Bazley against Temple for masses 1/2, 1 and 10 and charges −2, −1 and 6

In the 3D continuum (ħ = 1), three particles with masses 1/2, 1 and 10 and charges −2, −1 and 6 have
H = p₁² + p₂²/2 + p₃²/20 + 2/r₁₂ − 12/r₁₃ − 6/r₂₃.
E is the bottom of the spectrum at zero total momentum.

Final and intermediate bounds are rounded outwards (lower ones down, upper ones up), with the masses around a fixed centre rounded up. Gaps come from the printed bounds.

1. Bazley's projection. Dropping p₃²/20 leaves the masses 1/2 and 1 around a fixed centre. Without 2/r₁₂ the ground state is exp(−6r₁₃ − 6r₂₃), at −36 − 18 = −54, and the next level is 27/2 higher. That alone gives E ≥ −54. The bare ground state has ⟨r₁₂⟩ = 35/(16·6) = 35/96, so by Cauchy–Schwarz 2/r₁₂ is at least 2/(35/96) times its projector. That lifts this one state and leaves the next level where it is.
E ≥ −54 + min(2/(35/96), 27/2) = −1698/35 ≥ −48.515. It also shows that H's second level is at least −40.5.

2. Unscreened exponents. For ψ = exp(−5.71r₁₃ − 5.45r₂₃),
Hψ/ψ = −50.57068 − 0.009/r₁₃ − 0.005/r₂₃ + 2/r₁₂ − 3.11195·cos θ, with θ the angle at 3.
1/r₁₃ has mean and standard deviation 5.71, and 1/r₂₃ has 5.45; cos θ has mean 0 and variance 1/3. These are independent. Particle 2's cloud has the potential 1/r − (5.45 + 1/r)e^(−10.9r), and ⟨1/r₁₂²⟩ = ∫k dk/((1 + k²/130.4164)(1 + k²/118.81))².
⟨1/r₁₂⟩ = 5.71·5.45·(5.71² + 3·5.71·5.45 + 5.45²)/11.16³ ≈ 3.48523
⟨1/r₁₂²⟩ = 2·31.1195²·62.3066/2.9016² − 8·31.1195⁴·ln(5.71/5.45)/2.9016³ ≈ 20.7328, so Var(1/r₁₂) ≈ 8.5860
⟨1/(r₁₂r₁₃)⟩ = 5.71²·5.45·16.61/11.16² ≈ 23.6979, so their covariance is about 3.7972
⟨1/(r₁₂r₂₃)⟩ = 5.45²·5.71·16.87/11.16² ≈ 22.9729, so their covariance is about 3.9784
⟨cos θ/r₁₂⟩ = 31.1195²/11.16³ ≈ 0.69674
H's mean is −50.57068 − 0.009·5.71 − 0.005·5.45 + 2·3.48523, between −43.679 and −43.678, so E ≤ −43.678. Its variance, about (0.009·5.71)² + (0.005·5.45)² + 3.11195²/3 + 4·8.5860 − 0.036·3.7972 − 0.02·3.9784 − 12.4478·0.69674, is at most 28.69.
Temple's inequality, mean − variance/(second level − mean), gives E ≥ −43.679 − 28.69/(43.678 − 40.5) ≥ −52.707.

3. Screened exponents. For ψ = exp(−5.5r₁₃ − 4.8r₂₃),
Hψ/ψ = −44.4345 − 0.45/r₁₃ − 0.72/r₂₃ + 2/r₁₂ − 2.64·cos θ.
1/r₁₃ has mean and standard deviation 5.5, and 1/r₂₃ has 4.8.
⟨1/r₁₂⟩ = 5.5·4.8·(5.5² + 3·5.5·4.8 + 4.8²)/10.3³ ≈ 3.20092
⟨1/r₁₂²⟩ = 2·26.4²·53.29/7.21² − 8·26.4⁴·ln(5.5/4.8)/7.21³ ≈ 17.5025, so Var(1/r₁₂) ≈ 7.2566
⟨1/(r₁₂r₁₃)⟩ = 5.5²·4.8·15.1/10.3² ≈ 20.6666, so their covariance is about 3.0615
⟨1/(r₁₂r₂₃)⟩ = 4.8²·5.5·15.8/10.3² ≈ 18.8724, so their covariance is about 3.5080
⟨cos θ/r₁₂⟩ = 26.4²/10.3³ ≈ 0.63782
H's mean is −44.4345 − 0.45·5.5 − 0.72·4.8 + 2·3.20092, between −43.964 and −43.963, so E ≤ −43.963. Its variance, about (0.45·5.5)² + (0.72·4.8)² + 2.64²/3 + 4·7.2566 − 1.8·3.0615 − 2.88·3.5080 − 10.56·0.63782, is at most 27.08.
Temple's inequality gives E ≥ −43.964 − 27.08/(43.963 − 40.5) ≥ −51.784.

4. Retuned exponents, aimed at Temple's bound. For ψ = exp(−5.6r₁₃ − 5.1r₂₃),
Hψ/ψ = −47.2335 − 0.24/r₁₃ − 0.39/r₂₃ + 2/r₁₂ − 2.856·cos θ.
1/r₁₃ has mean and standard deviation 5.6, and 1/r₂₃ has 5.1.
⟨1/r₁₂⟩ = 5.6·5.1·(5.6² + 3·5.6·5.1 + 5.1²)/10.7³ ≈ 3.3349915
⟨1/r₁₂²⟩ = 2·28.56²·57.37/5.35² − 8·28.56⁴·ln(5.6/5.1)/5.35³ ≈ 18.990125, so Var(1/r₁₂) ≈ 7.8680
⟨1/(r₁₂r₁₃)⟩ = 5.6²·5.1·15.8/10.7² ≈ 22.071699, so their covariance is about 3.3957
⟨1/(r₁₂r₂₃)⟩ = 5.1²·5.6·16.3/10.7² ≈ 20.737119, so their covariance is about 3.7287
⟨cos θ/r₁₂⟩ = 28.56²/10.7³ ≈ 0.66583
H's mean is −47.2335 − 0.24·5.6 − 0.39·5.1 + 2·3.3349915, between −43.897 and −43.896, so E ≤ −43.896. Its variance, about (0.24·5.6)² + (0.39·5.1)² + 2.856²/3 + 4·7.8680 − 0.96·3.3957 − 1.56·3.7287 − 11.424·0.66583, is at most 23.28.
Temple's inequality gives E ≥ −43.897 − 23.28/(43.896 − 40.5) ≥ −50.753.

Result: −48.515 ≤ E ≤ −43.963. Relative to the trial state's total binding, 43.963, the gaps are 22.8% (no repulsion), 10.4% (Bazley), 19.9% (Temple, unscreened exponents), 17.8% (Temple, screened exponents) and 15.4% (Temple, retuned exponents). A large basis gives −44.071 (uncertified), 4.444 above the lower bound and 0.108 below the upper. By Eckart's inequality, the ground state's weight in exp(−5.5r₁₃ − 4.8r₂₃) is at least (43.963 − 40.5)/(48.515 − 40.5) ≥ 0.43.

Second case. Three particles with masses 1/2, 1 and 10 and charges −3/2, −1 and 6 have
H = p₁² + p₂²/2 + p₃²/20 + 3/(2r₁₂) − 9/r₁₃ − 6/r₂₃.

1. Bazley's projection. Since p₃² = (p₁ + p₂)² = −p₁²/3 + p₂²/4 + (3/4)((4/3)p₁ + p₂)², the kinetic energy is at least that of masses 0.509 and 0.976 around a fixed centre. Without 3/(2r₁₂) the ground state is exp(−4.581r₁₃ − 5.856r₂₃), at −20.6145 − 17.568 = −38.1825, and the next level is 13.176 higher. That alone gives E ≥ −38.183. The bare ground state has ⟨r₁₂⟩ = 3/9.162 + 3/11.712 − (3·4.581² + 7·4.581·5.856 + 3·5.856²)/(2·10.437³) ≤ 0.4281, so by Cauchy–Schwarz 3/(2r₁₂) is at least (3/2)/0.4281 times its projector.
E ≥ −38.1825 + min((3/2)/0.4281, 13.176) ≥ −34.679. It also shows that H's second level is at least −25.007.

2. Unscreened exponents. For ψ = exp(−4.29r₁₃ − 5.45r₂₃),
Hψ/ψ = −35.66068 + 0.009/r₁₃ − 0.005/r₂₃ + 3/(2r₁₂) − 2.33805·cos θ, with θ the angle at 3.
1/r₁₃ has mean and standard deviation 4.29, and 1/r₂₃ has 5.45; cos θ has mean 0 and variance 1/3. These are independent. Particle 2's cloud has the potential 1/r − (5.45 + 1/r)e^(−10.9r), and ⟨1/r₁₂²⟩ = ∫k dk/((1 + k²/73.6164)(1 + k²/118.81))².
⟨1/r₁₂⟩ = 4.29·5.45·(4.29² + 3·4.29·5.45 + 5.45²)/9.74³ ≈ 2.992065
⟨1/r₁₂²⟩ = 2·23.3805²·48.1066/11.2984² − 8·23.3805⁴·ln(5.45/4.29)/11.2984³ ≈ 15.32224, so Var(1/r₁₂) ≈ 6.3698
⟨1/(r₁₂r₁₃)⟩ = 4.29²·5.45·15.19/9.74² ≈ 16.06020, so their covariance is about 3.2242
⟨1/(r₁₂r₂₃)⟩ = 5.45²·4.29·14.03/9.74² ≈ 18.84474, so their covariance is about 2.5380
⟨cos θ/r₁₂⟩ = 23.3805²/9.74³ ≈ 0.59160
H's mean is −35.66068 + 0.009·4.29 − 0.005·5.45 + (3/2)·2.992065, between −31.162 and −31.161, so E ≤ −31.161. Its variance, about (0.009·4.29)² + (0.005·5.45)² + 2.33805²/3 + (9/4)·6.3698 + 0.027·3.2242 − 0.015·2.5380 − 7.01415·0.59160, is at most 12.06.
Temple's inequality, mean − variance/(second level − mean), gives E ≥ −31.162 − 12.06/(31.161 − 25.007) ≥ −33.122.

3. Screened exponents. For ψ = exp(−4r₁₃ − 5.1r₂₃),
Hψ/ψ = −31.1055 − 0.6/r₁₃ − 0.39/r₂₃ + 3/(2r₁₂) − 2.04·cos θ.
1/r₁₃ has mean and standard deviation 4, and 1/r₂₃ has 5.1.
⟨1/r₁₂⟩ = 4·5.1·(4² + 3·4·5.1 + 5.1²)/9.1³ ≈ 2.794009
⟨1/r₁₂²⟩ = 2·20.4²·42.01/10.01² − 8·20.4⁴·ln(5.1/4)/10.01³ ≈ 13.36203, so Var(1/r₁₂) ≈ 5.5555
⟨1/(r₁₂r₁₃)⟩ = 4²·5.1·14.2/9.1² ≈ 13.99251, so their covariance is about 2.8165
⟨1/(r₁₂r₂₃)⟩ = 5.1²·4·13.1/9.1² ≈ 16.45845, so their covariance is about 2.2090
⟨cos θ/r₁₂⟩ = 20.4²/9.1³ ≈ 0.55225
H's mean is −31.1055 − 0.6·4 − 0.39·5.1 + (3/2)·2.794009, between −31.304 and −31.303, so E ≤ −31.303. Its variance, about (0.6·4)² + (0.39·5.1)² + 2.04²/3 + (9/4)·5.5555 − 1.8·2.8165 − 1.17·2.2090 − 6.12·0.55225, is at most 12.57.
Temple's inequality gives E ≥ −31.304 − 12.57/(31.303 − 25.007) ≥ −33.301.

4. Retuned exponents, aimed at Temple's bound. For ψ = exp(−4.15r₁₃ − 5.3r₂₃),
Hψ/ψ = −33.533125 − 0.285/r₁₃ − 0.17/r₂₃ + 3/(2r₁₂) − 2.1995·cos θ.
1/r₁₃ has mean and standard deviation 4.15, and 1/r₂₃ has 5.3.
⟨1/r₁₂⟩ = 4.15·5.3·(4.15² + 3·4.15·5.3 + 5.3²)/9.45³ ≈ 2.90077
⟨1/r₁₂²⟩ = 2·21.995²·45.3125/10.8675² − 8·21.995⁴·ln(5.3/4.15)/10.8675³ ≈ 14.4033, so Var(1/r₁₂) ≈ 5.9888
⟨1/(r₁₂r₁₃)⟩ = 4.15²·5.3·14.75/9.45² ≈ 15.0765, so their covariance is about 3.0383
⟨1/(r₁₂r₂₃)⟩ = 5.3²·4.15·13.6/9.45² ≈ 17.7531, so their covariance is about 2.3790
⟨cos θ/r₁₂⟩ = 21.995²/9.45³ ≈ 0.57326
H's mean is −33.533125 − 0.285·4.15 − 0.17·5.3 + (3/2)·2.90077, between −31.266 and −31.265, so E ≤ −31.265. Its variance, about (0.285·4.15)² + (0.17·5.3)² + 2.1995²/3 + (9/4)·5.9888 − 0.855·3.0383 − 0.51·2.3790 − 6.5985·0.57326, is at most 9.705.
Temple's inequality gives E ≥ −31.266 − 9.705/(31.265 − 25.007) ≥ −32.817.

Result: −32.817 ≤ E ≤ −31.303. Relative to the trial state's total binding, 31.303, the gaps are 22.0% (no repulsion), 10.8% (Bazley), 5.8% (Temple, unscreened exponents), 6.4% (Temple, screened exponents) and 4.8% (Temple, retuned exponents). A large basis gives −31.360 (uncertified). By Eckart's inequality, the ground state's weight in exp(−4r₁₃ − 5.1r₂₃) is at least (31.303 − 25.007)/(32.817 − 25.007) ≥ 0.80.